Bounds from closed walks for the mass-imbalanced Hubbard model on a chain with four-rings and four sites per cell at n = 1

Spin-½ electrons move on an infinite one-dimensional lattice with sites A, B, C and D in each cell. Each cell's bonds, with the far end's cell offset in brackets, are of two types:
  α: A–C, B–D, A–C(1), B–D(1)
  β: C–D, C–D(1)
Coordination numbers are 2 for A and B, and 4 for C and D.

  H = Σ_bonds [−t↑ T↑_ij − t↓ T↓_ij] + Σ_sites U d_i,

with T↑_ij = c†_i↑ c_j↑ + h.c., T↓_ij = c†_i↓ c_j↓ + h.c., n_i = n_i↑ + n_i↓ and d_i = n_i↑ n_i↓. Here t↑ = 1, t↓ = 0.5 and U = 4. There is n = 1 electron per site, with any magnetization, and e is the ground-state energy per site. What do closed walks prove about e and ⟨d⟩?

Bounds are rounded outwards (lower ones down, upper ones up). Gaps come from the printed bounds, as does the percentage after “at least”, which is rounded down.

The Langer–Mattis bound. The lattice is bipartite, with A and D on one side and B and C on the other, so averaging over particle–hole conjugation makes every ⟨n_iσ⟩ = ½. Then b_iσ = (2n_i,−σ − 1)c_iσ has {b, b†} = 1 and ⟨{c, b†}⟩ = 0, so c and b obey Pauli's principle as two orbitals would. Since d = (c†b + b†c)/4 + n_σ/2, H is quadratic in them apart from U/4 per site, and a level ε of the spin-up hopping matrix gives the block [[ε, 2/3], [2/3, 0]] for spin up and 0.5 times that for spin down, with U shared in the ratio of the hoppings. Filling the negative levels gives
  e ≥ 1 − avg √(0.5625ε² + 1),
where avg is the mean over that matrix's spectrum. The Fermi sea of the mean hopping in a staggered magnetic field ±Δ has ⟨d_i⟩ = ¼ − m_i², m_i being its staggered shift of ⟨n_i↑⟩. With |U|m² ≥ 2Δm − Δ²/|U|,
  e ≤ 1 + Δ²/4 − avg √(0.5625ε² + Δ²).

At wave number k the levels solve ε⁴ − (6 + 6 cos k)ε² + 6 + 8 cos k + 2 cos 2k = 0. Let w count the walks of j steps to each site. Then Σw², averaged over the start, is M_2j = avg ε^2j.
  From A (and likewise B), by j:
    1: 1 on C, C(1). Σw² = 2.
    2: 2 on A, D(1); 1 on A(−1), D, A(1), D(2). Σw² = 12.
    3: 6 on C, C(1); 3 on B, B(1); 2 on C(−1), C(2); 1 on B(−1), B(2). Σw² = 100.
    4: 18 on D(1); 12 on A, D, D(2); 8 on A(−1), A(1); 3 on D(−1), D(3); 2 on A(−2), A(2). Σw² = 910.
    5: 50 on C, C(1); 30 on B, B(1); 25 on C(−1), C(2); 15 on B(−1), B(2); 5 on C(−2), C(3); 3 on B(−2), B(3). Σw² = 8568.
    6: 160 on D(1); 120 on D, D(2); 100 on A; 75 on A(−1), A(1); 48 on D(−1), D(3); 30 on A(−2), A(2); 8 on D(−2), D(4); 5 on A(−3), A(3). Σw² = 82236.
  From C (and likewise D), by j:
    1: 1 on A(−1), A, D, D(1). Σw² = 4.
    2: 4 on C; 2 on C(−1), B, C(1); 1 on B(−1), B(1). Σw² = 30.
    3: 9 on D, D(1); 6 on A(−1), A; 3 on D(−1), D(2); 2 on A(−2), A(1). Σw² = 260.
    4: 30 on C; 20 on C(−1), C(1); 18 on B; 12 on B(−1), B(1); 5 on C(−2), C(2); 3 on B(−2), B(2). Σw² = 2380.
    5: 80 on D, D(1); 50 on A(−1), A; 40 on D(−1), D(2); 25 on A(−2), A(1); 8 on D(−2), D(3); 5 on A(−3), A(2). Σw² = 22428.
    6: 260 on C; 195 on C(−1), C(1); 160 on B; 120 on B(−1), B(1); 78 on C(−2), C(2); 48 on B(−2), B(2); 13 on C(−3), C(3); 8 on B(−3), B(3). Σw² = 215292.
So M_2 = (2 × 2 + 2 × 4)/4 = 3, M_4 = (2 × 12 + 2 × 30)/4 = 21, M_6 = (2 × 100 + 2 × 260)/4 = 180, M_8 = (2 × 910 + 2 × 2380)/4 = 1645, M_10 = 15498 and M_12 = 148764.

In x = ε², the square root has negative even derivatives and positive odd ones. So Gauss's quadrature overestimates its mean, and Radau's, with an extra node at x = 0, underestimates it.
  One Gauss node, at M_2: e ≥ 1 − √(0.5625 × 3 + 1) ≥ −0.6394.
  One Radau node, at M_4/M_2 = 7 with weight M_2²/M_4 = 3/7, and Δ = 1.7: 1 + 0.7225 − (4/7) × 1.7 − (3/7)√(0.5625 × 7 + 2.89) gives e ≤ −0.3687.
More nodes are zeros of the orthogonal polynomials P_(j+1) = εP_j − a_j P_(j−1), with a_j = 3, 4, 2.75, 23/12, 2476/759, 391148/156607. An equation with ≈ has rounded coefficients, and the nodes solve the exact one. Each sum is of weight × square root, and its bound is certified from unrounded values.
  Gauss, to M_6: 4x² − 39x + 33 = 0 at 0.93601 and 8.81399; 0.73801 × 1.23552 + 0.26199 × 2.44087 ≈ 1.55131, so e ≥ −0.5514.
  Radau, to M_8, Δ = 1.7: 3x² − 35x + 65 = 0 at 2.31750 and 9.34917; 0.35385 × 1.70000 + 0.43247 × 2.04783 + 0.21368 × 2.85463 ≈ 2.09715, so e ≤ −0.3746.
  Gauss, to M_10: 759x³ − 11331x² + 40586x − 20427 = 0 at 0.59966, 4.62469 and 9.70450; 0.62468 × 1.15642 + 0.20018 × 1.89773 + 0.17514 × 2.54141 ≈ 1.54738, so e ≥ −0.5474.
  Radau, to M_12, Δ = 1.7: x³ − 17.426x² + 82.612x − 81.029 ≈ 0 at 1.32106, 6.17911 and 9.92632; 0.23632 × 1.70000 + 0.46705 × 1.90607 + 0.14984 × 2.52304 + 0.14679 × 2.91094 ≈ 2.09732, so e ≤ −0.3748.
Walks of 16 steps give −0.5469 ≤ e ≤ −0.3748, and of 24 or 32 steps give −0.5468 ≤ e ≤ −0.3748, in <0.1 s. By Radau's rule the lower formula is at most −0.5467.

Anderson's bound instead spreads one cell of H − μN over equivalent terms of an operator h on the sites A0 B0 C0 B1 C1 D1, numbered from 1, and takes its lowest level over all particle numbers. Sites are named by position, so B1 is site B of cell 1. The best weights, at μ = 2.18, round to
  h = −1.28(T↓_13 + T↓_15)/2 − 0.72(T↓_26 + T↓_46)/2 − (T↓_36 + T↓_56)/2 − 2.2(T↑_13 + T↑_15)/2 − 1.8(T↑_26 + T↑_46)/2 − 2(T↑_36 + T↑_56)/2 + 7.04 d_1 + 0.96(d_2 + d_4)/2 + 1.43(d_3 + d_5)/2 + 6.57 d_6 − 3.64 n_1 − 0.72(n_2 + n_4)/2 − 0.95(n_3 + n_5)/2 − 3.41 n_6.
With 0, 1, 2, … electrons the lowest levels are about 0.00, −4.74, −8.51, −9.72, −10.30, −10.64, −10.915, −10.875, −10.78, −10.44, −9.46, −5.94, −1.44. The proved minimum gives e ≥ [−10.9146 + 2.18 × 4]/4 ≥ −0.5487. A separate certificate, not shown, has less rounded coefficients, and its own minimum over all particle numbers gives −0.5486.
Below, U varies, and the best bounds' gap is relative to |upper bound|.
U | Langer–Mattis | cluster | upper bound | gap
1 | −0.8693 | −0.9639 | −0.8159 | 6.5%
2 | −0.7300 | −0.7917 | −0.6056 | 21%
4 | −0.5468 | −0.5486 | −0.3748 | 46%
8 | −0.3540 | −0.3099 | −0.2039 | 52%
16 | −0.1996 | −0.1538 | −0.1045 | 47%
The cluster is better at U = 8 and 16. At large U the two formulas tend to −3.375/|U| and −1.6875/|U|.

At U = 4, a matrix-product state of bond dimension 100 improves the upper bound to −0.4364, so at least 35% of the gap between the two 32-step bounds lies on the upper side. Thus −0.5468 ≤ e ≤ −0.4364. The lower bound comes from walks of 32 steps, by a separate certificate that is not shown. Since e is concave in U with slope ⟨d⟩, the chord to U = 8 gives ⟨d⟩ ≥ (−0.3099 + 0.4364)/4 ≥ 0.031, and that to U = 1 gives ⟨d⟩ ≤ (−0.4364 + 0.8693)/3 ≤ 0.145. Uncertified, the lower formula's slope is 0.071, and the best trial state has 0.078.